Temple and Schur bounds for Cu₄ as a triangle with a dangling site

All 4 sites are Cu²⁺ (s = 1/2). H = Σ J Sᵢ·Sⱼ over 4 bonds (model values, cm⁻¹):
J = 100 on 3–4
J = 45 on 2–3
J = 40 on 1–2, 1–3
Bound E(S), the lowest energy of total spin S, and find the ground state's spin.

Bounds are rounded outwards (lower ones down, upper ones up), and the squared elements w and the terms of Schur's sum are rounded up. Errors and differences come from the printed numbers.

With S(…) summing spins, H is H₀ = 40 S₁·S₂ + 45 S(1,2,4)·S₃ plus V = −5 S₁·S₃ + 55 S₃·S₄. If S(1,2) and S(1,2,4) have spins a and b, H₀ has Kambe's levels ε = 20 a(a+1) − 22.5 b(b+1) + 22.5 S(S+1) − 46.875. Piece by piece,
  −5 S₁·S₃ ≥ −5×(1/2)×(1/2) = −1.25
  55 S₃·S₄ ≥ −55×(1/2)×(1/2 + 1) = −41.25
So V ≥ −1.25 − 41.25 = −42.5.

By Weyl, a sector's nth level is at least its nth ε − 42.5; ρ is this bound for n = 2. Its first Kambe state has ⟨H⟩ = η ≥ E, where each bond of V adds J × projection factors × the dot product of the groups it joins. V's squared elements w to other states follow from 6j symbols, and only nonzero ones are listed. Temple gives E ≥ η − Σw/(ρ − η) if η < ρ. The Schur complement gives E ≥ L if L < ρ and Σ w/(ε − 42.5 − L) ≤ η − L.

S = 1, 3 multiplets: (a, b) = (1, 3/2) at ε = −46.25, (0, 1/2) at −18.75, (1, 1/2) at 21.25.
  η = −46.25 − 5×(1/3)×(−5/4) + 55×(1/3)×(−5/4) = −805/12, between −67.084 and −67.083, and ρ = −61.25.
  To (0, 1/2) at −18.75: w = 5²×1/6 < 4.167
  To (1, 1/2) at 21.25: w = (−5 − 2×55)²×1/18 < 734.8
  Temple: E ≥ −67.084 − 738.967/5.833 ≥ −193.78, worse than Weyl's −88.75.
  Schur: L = −79.85 works, as 4.167/18.6 + 734.8/58.6 ≤ 0.225 + 12.54 = 12.765 ≤ 12.766.

S = 0, 2 multiplets: (a, b) = (0, 1/2) at ε = −63.75, (1, 1/2) at −23.75.
  η = −63.75 + 0 + 55×(−3/4) = −105, and ρ = −66.25.
  To (1, 1/2) at −23.75: w = 5²×3/16 = 4.6875
  Temple: E ≥ −105 − 4.6875/38.75 ≥ −105.13.
  Schur: L = −105.13 works, as 4.6875/38.88 ≤ 0.121 ≤ 0.13.

Diagonalization certifies −75.202 ≤ E(1) ≤ −75.201. Errors from that upper end, relative to η − E ≈ −67.083 + 75.201 = 8.118, with Schur and Ritz keeping the lowest Kambe states exactly:
  Weyl: ≥ −88.75 (167%)
  Temple: ≥ −193.78 (1461%)
  1 state: ≥ −79.85 (57%), ≤ −67.083 (100%)
  2 states: ≥ −79.70 (55%), ≤ −67.15 (99.2%)
Second-order perturbation theory, −67.083 − 4.167/27.5 − 734.8/67.5 ≈ −78.12, is too low by 36% of η − E.

For other spins Weyl gives E(2) ≥ 1.25 from (1, 3/2). So S = 0 is lowest, by between −75.202 + 105 = 29.798 and −75.201 + 105.13 = 29.929 cm⁻¹.